One electron in LiH₆⁸⁺, with neighbouring nuclei 0.5 bohr apart

Nuclei of charges 3, 1, 1, 1, 1, 1 and 1 are fixed with the last six 0.5 bohr from the first, along ±x, ±y and ±z. In atomic units and in the continuum, an electron has h = −∇²/2 − Σ Zₖ/rₖ. Bound its lowest level E.

Final and intermediate bounds are rounded outwards (lower ones down, upper ones up), with their coefficients and those of P rounded in the safe direction and distances between nuclei down. Gaps come from the printed bounds.

1. The united atom. With kinetic shares 1/3, 1/9, 1/9, 1/9, 1/9, 1/9, 1/9, h is an average of atoms of charge 9, so E ≥ −9²/2 = −40.5.

2. One function on each nucleus. With K = (κ² − ∇²)/2, each 1/rₖ is K/κ on e^(−κrₖ) and at most K/(2κ) on its K-orthogonal complement (Coulomb Sturmians). In K's inner product their normalized overlap is S = (1 + κd)e^(−κd) at distance d. So h's nth level is at least −κ²/2 if Σ Zₖ + λₙ ≤ 2κ, where λₙ is the nth largest eigenvalue of SₖₗZₗ.
At κ = 6.16, S is at most 0.1876 (d = 0.5), 0.0688 (d = 0.5√2) and 0.0152 (d = 1), and λ₁ is at most the largest row sum with the weights 1, 0.28, 0.28, 0.28, 0.28, 0.28, 0.28:
nucleus 1: 3 + 1.68·0.1876 ≤ 3.316
nuclei 2, 3, 4, 5, 6 and 7: 1 + (3·0.1876 + 1.12·0.0688 + 0.28·0.0152)/0.28 ≤ 3.301
As 9 + 3.316 ≤ 2·6.16, E ≥ −6.16²/2 ≥ −18.98.

3. Sharing between pairs of nuclei. Take a charge 1/2 from each end of 1–2, 1–3, 1–4, 1–5, 1–6, 1–7 and a charge 1/2 from each end of 2–3, 4–5, 6–7, and share the kinetic energy in proportion to charge. That makes h an average of diatomics h′ with charges 9/2 and 9/2. Let R be a diatomic's length, and r₁ and r₂ the distances to its ends. Put ξ = (r₁ + r₂)/R, η = (r₂ − r₁)/R, x = η² and ψ = (ξ + c)^σ·e^(−pξ)P(x), with σ = 9R/(2p) − 1. Then h′ψ/ψ + 2p²/R² = (GP/P − f)/(2r₁r₂), where y = 1/(ξ + c),
f = σ[2pc + σ + 1 − 2(p(c² − 1) + cσ)y + (σ − 1)(c² − 1)y²] and GP = (1 − x)(p²P − 2P′ − 4xP″) + 4xP′.
By Barta's inequality, P > 0 and GP ≥ P·max f prove that h′ is at least −2p²/R². P comes from the power series, and a polynomial is nonnegative on [0, 1] if its coefficients' running sums are.
R = 0.5, p = 1.63: σ = 4.5/3.26 − 1 ≈ 0.38037, and c = 0.9 gives f ≤ 1.642 − 0.024y + 0.045y² ≤ 1.642 for 0 < y ≤ 1/1.9. P = 1 + 0.507x + 0.075x² has GP − 1.642P = 0.0009 − 0.0003457x + 0.2290692x² − 0.1992675x³, with running sums 0.0009, 0.0005543, 0.2296235, 0.030356. So h′ ≥ −2·1.63²/0.5² ≥ −21.26.
R = 1, p = 2.78: σ = 9/5.56 − 1 ≈ 0.61871, and c = 0.9 gives f ≤ 4.098 − 0.035y + 0.045y² ≤ 4.098 for 0 < y ≤ 1/1.9. P = 1 + 1.81x + 0.8x² + 0.16x³ has GP − 4.098P = 0.0104 + 0.102624x + 0.115916x² + 1.118144x³ − 1.236544x⁴, with running sums 0.0104, 0.113024, 0.22894, 1.347084, 0.11054. So h′ ≥ −2·2.78²/1² ≥ −15.46.
Hence E ≥ −(2/3)·21.26 − (1/3)·15.46 = −2899/150 ≥ −19.33.

4. A trial state. Put (2 + s)e^(−s) at nucleus 1, with s = 5r. Its kinetic energy is (7/26)·5², and its potential is 5·v(s), with v = 1/s − (1/s + 33/26 + 7s/13 + s²/13)e^(−2s).
Charge 3 at the centre: v = 19/26.
Charge 6 at distance 0.5: s = 2.5 and v ≥ 0.37644.
So E ≤ (7/26)·5² − 5·(3·(19/26) + 6·0.37644) ≤ −15.52.

Result: −18.98 ≤ E ≤ −15.52. Relative to the trial state's total binding, 15.52, the gaps are 161% (united atom), 22.3% (Sturmians) and 24.5% (pairs of nuclei). The nuclei repel by 18/0.5 + 12/(0.5√2) + 3 ≥ 55.97, so the total is at least 36.99, above the −9/2 of separated nuclei.

Second case. Nuclei of charges 3, 1, 1, 1, 1, 1 and 1 are fixed with the last six 0.8 bohr from the first, along ±x, ±y and ±z.

1. The united atom. As in the last case.

2. One function on each nucleus.
At κ = 6.02, S is at most 0.0472 (d = 0.8), 0.0087 (d = 0.8√2) and 0.0007 (d = 1.6), and λ₁ is at most the largest row sum with the weights 1, 0.071, 0.071, 0.071, 0.071, 0.071, 0.071:
nucleus 1: 3 + 0.426·0.0472 ≤ 3.021
nuclei 2, 3, 4, 5, 6 and 7: 1 + (3·0.0472 + 0.284·0.0087 + 0.071·0.0007)/0.071 ≤ 3.030
As 9 + 3.030 ≤ 2·6.02, E ≥ −6.02²/2 ≥ −18.13.

3. Sharing between pairs of nuclei. Take a charge 1/2 from each end of 1–2, 1–3, 1–4, 1–5, 1–6, 1–7 and a charge 1/2 from each end of 2–3, 4–5, 6–7, and share the kinetic energy in proportion to charge. That makes h an average of diatomics h′ with charges 9/2 and 9/2.
R = 0.8, p = 2.33: σ = 7.2/4.66 − 1 ≈ 0.54506, and c = 0.89 gives f ≤ 3.103 + 0.052y² ≤ 3.118 for 0 < y ≤ 1/1.89. P = 1 + 1.155x + 0.347x² + 0.049x³ has GP − 3.118P = 0.0009 + 0.0061895x + 0.0015028x² + 0.2874058x³ − 0.2660161x⁴, with running sums 0.0009, 0.0070895, 0.0085923, 0.2959981, 0.029982. So h′ ≥ −2·2.33²/0.8² ≥ −16.97.
R = 1.6, p = 4.1: σ = 14.4/8.2 − 1 ≈ 0.75610, and c = 0.9 gives f ≤ 6.908 + 0.149y + 0.036y² ≤ 6.997 for 0 < y ≤ 1/1.9. P = 1 + 4.906x + 5.064x² + 2.283x³ + 0.592x⁴ has GP − 6.997P = 0.001 + 0.000578x + 0.013172x² + 0.011239x³ + 10.056066x⁴ − 9.95152x⁵, with running sums 0.001, 0.001578, 0.01475, 0.025989, 10.082055, 0.130535. So h′ ≥ −2·4.1²/1.6² ≥ −13.14.
Hence E ≥ −(2/3)·16.97 − (1/3)·13.14 = −1177/75 ≥ −15.70.

4. A ball around each nucleus. For any vector field F, −∇² ≥ div F − F². Take F outward, of size Z(1 − x²) with x = r/a, in disjoint balls of radius a, and zero outside. In a ball that leaves the potential −W, with W ≤ Z²(1 − x²)²/2 + 2Zx/a + Σ Zₖ/(dₖ − ax), summed over the other nuclei at distances dₖ. That sum is convex, so it lies below its chord. The resulting quartic is convex for x ≥ 0.6, and below that x² − x⁴/2 ≥ 0.82x². Outside the balls the attraction is harmonic, so it peaks on a surface, where it's below W. Hence E ≥ −max W.
Nucleus 1, a = 0.4: the chord runs from 6/0.8 = 7.5 to 6/0.4 = 15, so
W ≤ 12 + 22.5x − 9x² + 9x⁴/2 ≤ max(12 + 0.6·22.5 − 0.36·7.38, 30) = 30.
Nuclei 2, 3, 4, 5, 6 and 7, a = 0.4: the chord runs from 3/0.8 + 4/1.131 + 1/1.6 ≤ 7.912 to 3/0.4 + 4/0.731 + 1/1.2 ≤ 13.81, so
W ≤ 8.412 + 10.90x − x² + x⁴/2 ≤ max(8.412 + 0.6·10.90 − 0.36·0.82, 18.812) ≤ 18.82.
So E ≥ −30.

5. A trial state. Put e^(−s) at nucleus 1, with s = 3.2r. Its kinetic energy is (1/2)·3.2², and its potential is 3.2·v(s), with v = 1/s − (1/s + 1)e^(−2s).
Charge 3 at the centre: v = 1.
Charge 6 at distance 0.8: s = 2.56 and v ≥ 0.38231.
So E ≤ (1/2)·3.2² − 3.2·(3 + 6·0.38231) ≤ −11.82.

Result: −15.70 ≤ E ≤ −11.82. Relative to the trial state's total binding, 11.82, the gaps are 243% (united atom), 53.4% (Sturmians), 32.8% (pairs of nuclei) and 154% (balls). The nuclei repel by 18/0.8 + 12/(0.8√2) + 3/1.6 ≥ 34.98, so the total is at least 19.28, above the −9/2 of separated nuclei.

Third case. Nuclei of charges 3, 1, 1, 1, 1, 1 and 1 are fixed with the last six 1.65 bohr from the first, along ±x, ±y and ±z.

1. The united atom. As in the last case.

2. One function on each nucleus.
At κ = 6.01, S is at most 0.0006 (d = 1.65), 0.0001 (d = 1.65√2) and 0.0001 (d = 3.3), and λ₁ is at most the largest row sum with the weights 1, 0.01, 0.01, 0.01, 0.01, 0.01, 0.01:
nucleus 1: 3 + 0.06·0.0006 ≤ 3.001
nuclei 2, 3, 4, 5, 6 and 7: 1 + (3·0.0006 + 0.04·0.0001 + 0.01·0.0001)/0.01 ≤ 1.181
As 9 + 3.001 ≤ 2·6.01, E ≥ −6.01²/2 ≥ −18.061.

3. A ball around each nucleus.
Nucleus 1, a = 0.825: the chord runs from 6/1.65 ≤ 3.637 to 6/0.825 ≤ 7.273, so
W ≤ 8.137 + 10.91x − 9x² + 9x⁴/2 ≤ max(8.137 + 0.6·10.91 − 0.36·7.38, 14.547) = 14.547.
Nuclei 2, 3, 4, 5, 6 and 7, a = 0.825: the chord runs from 3/1.65 + 4/2.333 + 1/3.3 ≤ 3.836 to 3/0.825 + 4/1.508 + 1/2.475 ≤ 6.693, so
W ≤ 4.336 + 5.282x − x² + x⁴/2 ≤ max(4.336 + 0.6·5.282 − 0.36·0.82, 9.118) = 9.118.
So E ≥ −14.547.

4. A trial state. Put e^(−s) at nucleus 1, with s = 3r. Its kinetic energy is (1/2)·3², and its potential is 3·v(s), with v = 1/s − (1/s + 1)e^(−2s).
Charge 3 at the centre: v = 1.
Charge 6 at distance 1.65: s = 4.95 and v ≥ 0.20195.
So E ≤ (1/2)·3² − 3·(3 + 6·0.20195) ≤ −8.135.

Result: −14.547 ≤ E ≤ −8.135. Relative to the trial state's total binding, 8.135, the gaps are 398% (united atom), 122% (Sturmians) and 78.8% (balls). The nuclei repel by 18/1.65 + 12/(1.65√2) + 3/3.3 ≥ 16.960, so the total is at least 2.413, above the −9/2 of separated nuclei.